A strict-correlation bound on the ground state of three electrons hopping on 6 sites of a diamond lattice

A finite lattice model has three spin-½ electrons, at most two per site. With coordinates in units of 1/√3, the sites are A (2,1,0), B (1,0,1), C (0,1,2), D (2,3,2), E (1,2,3), F (2,1,4). The Coulomb pair energy 100/r is rounded to w = 100, 61, 52, 43 at squared distances r² = 1, 8/3, 11/3, 16/3. A pair on one site has w = 300. An attraction −w to each of A, B and D (−300 on the site itself) gives the rounded site energies v = A −461, B −452, C −222, D −413, E −213, F −156. With n_i counting the particles on site i, the Hamiltonian is Ĥ = T + Σ v_i n_i + W, where W is the total repulsion and T hops with amplitude −t = −30 along the bonds AB, BC, CE, DE, EF. E₀ is its lowest eigenvalue.

Bounds are rounded outwards (lower ones down, upper ones up). Gaps come from the printed numbers.

The pair energies are
    A   B   C   D   E   F
A 300 100  61  61  52  43
B     300 100  52  61  52
C         300  61 100  61
D             300 100  61
E                 300 100
F                     300

Upper bounds. Without hopping, the best configuration (list of occupied sites) is ABD, with repulsion 100 + 61 + 52 = 213 and site energy −1326, so E₀ ≤ −1113. A trial vector from diagonalizing 90 states of least |S_z| gives E₀ ≤ −1138.60, with ⟨n⟩ = A 0.99, B 0.98, C 0.02, D 0.98, E 0.02, F 0.0003 (rounding makes them total 2.99). Gaps are relative to the 25.60 that hopping gains.

Lower bounds. For any potential u, Ĥ = (T + Σ (v_i + u_i) n_i) + (W − Σ u_i n_i). The first part describes free fermions, and is at least the sum of its lowest filled levels, which are rounded down here. The second is classical, and is at least its minimum over the 50 configurations.
1. Take u = 0. The filled levels sum to −2·488.35 − 428.66 = −1405.36. The classical minimum is 165, at ACF (tied with ADF and BDF). So E₀ ≥ −1240.36 (gap 398%).
2. Take u = −v, which leaves bare hopping. The filled levels sum to −2·57.07 − 35.27 = −149.41. The classical minimum is 213 − 1326 = −1113, at ABD. So E₀ ≥ −1262.41 (gap 484%).
3. Take the mean field of the trial occupations, Σ_{j≠i} w_ij ⟨n_j⟩ + 150⟨n_i⟩, rounded and shifted: u = (152, 143, 66, 105, 57, 0). The filled levels sum to −2·341.61 − 314.13 = −997.35. The classical minimum is 213 − 400 = −187, at ABD. So E₀ ≥ −1184.35 (gap 179%).
4. Maximize over u, which is Kohn–Sham theory with the strictly correlated functional, and round: u = (69, 65, 35, 18, 18, 0). The filled levels sum to −2·421.47 − 399.58 = −1242.52. The classical minimum is 213 − 152 = 61, at ABD (tied with ABE, ABF, ACD and ACF). So E₀ ≥ −1181.52 (gap 168%).

Before u is rounded, mixtures of the free ground states and of the classical minima share one density, A 1.00, B 0.98, C 0.02, D 0.98, E 0.02, F 0.0003 (uncertified). The determinant of the filled levels is itself a trial state, with energy at most −1082.6, which is worse than not hopping at all. The gap of 42.92 has two sources: the trial vector lies 28.74 above step 4's sum of levels and 14.18 above its classical minimum. Six of the vector's likeliest configurations are
configuration | repulsion W | Σu | W − Σu above its minimum | probability
ABD | 100 + 61 + 52 = 213 | 152 | 0 | 0.887
BBD | 300 + 52 + 52 = 404 | 148 | 195 | 0.036
AAD | 300 + 61 + 61 = 422 | 156 | 205 | 0.033
ABE | 100 + 52 + 61 = 213 | 152 | 0 | 0.021
ACD | 61 + 61 + 61 = 183 | 122 | 0 | 0.019
BCD | 100 + 52 + 61 = 213 | 118 | 34 | 0.0023

Changing the hopping, with u optimized anew and each gap relative to that hopping's gain:
t | E₀ ≥, with u = 0 | E₀ ≥, best u | E₀ ≤ | gap
2 | −1209.5 | −1117.040 | −1113.119 | 3295%
5 | −1211.4 | −1123.25 | −1113.74 | 1285%
20 | −1227.4 | −1156.84 | −1124.70 | 275%
30 | −1240.4 | −1181.52 | −1138.60 | 168%
50 | −1283.3 | −1236.09 | −1179.20 | 86%
200 | −1863.2 | −1819.62 | −1738.88 | 13%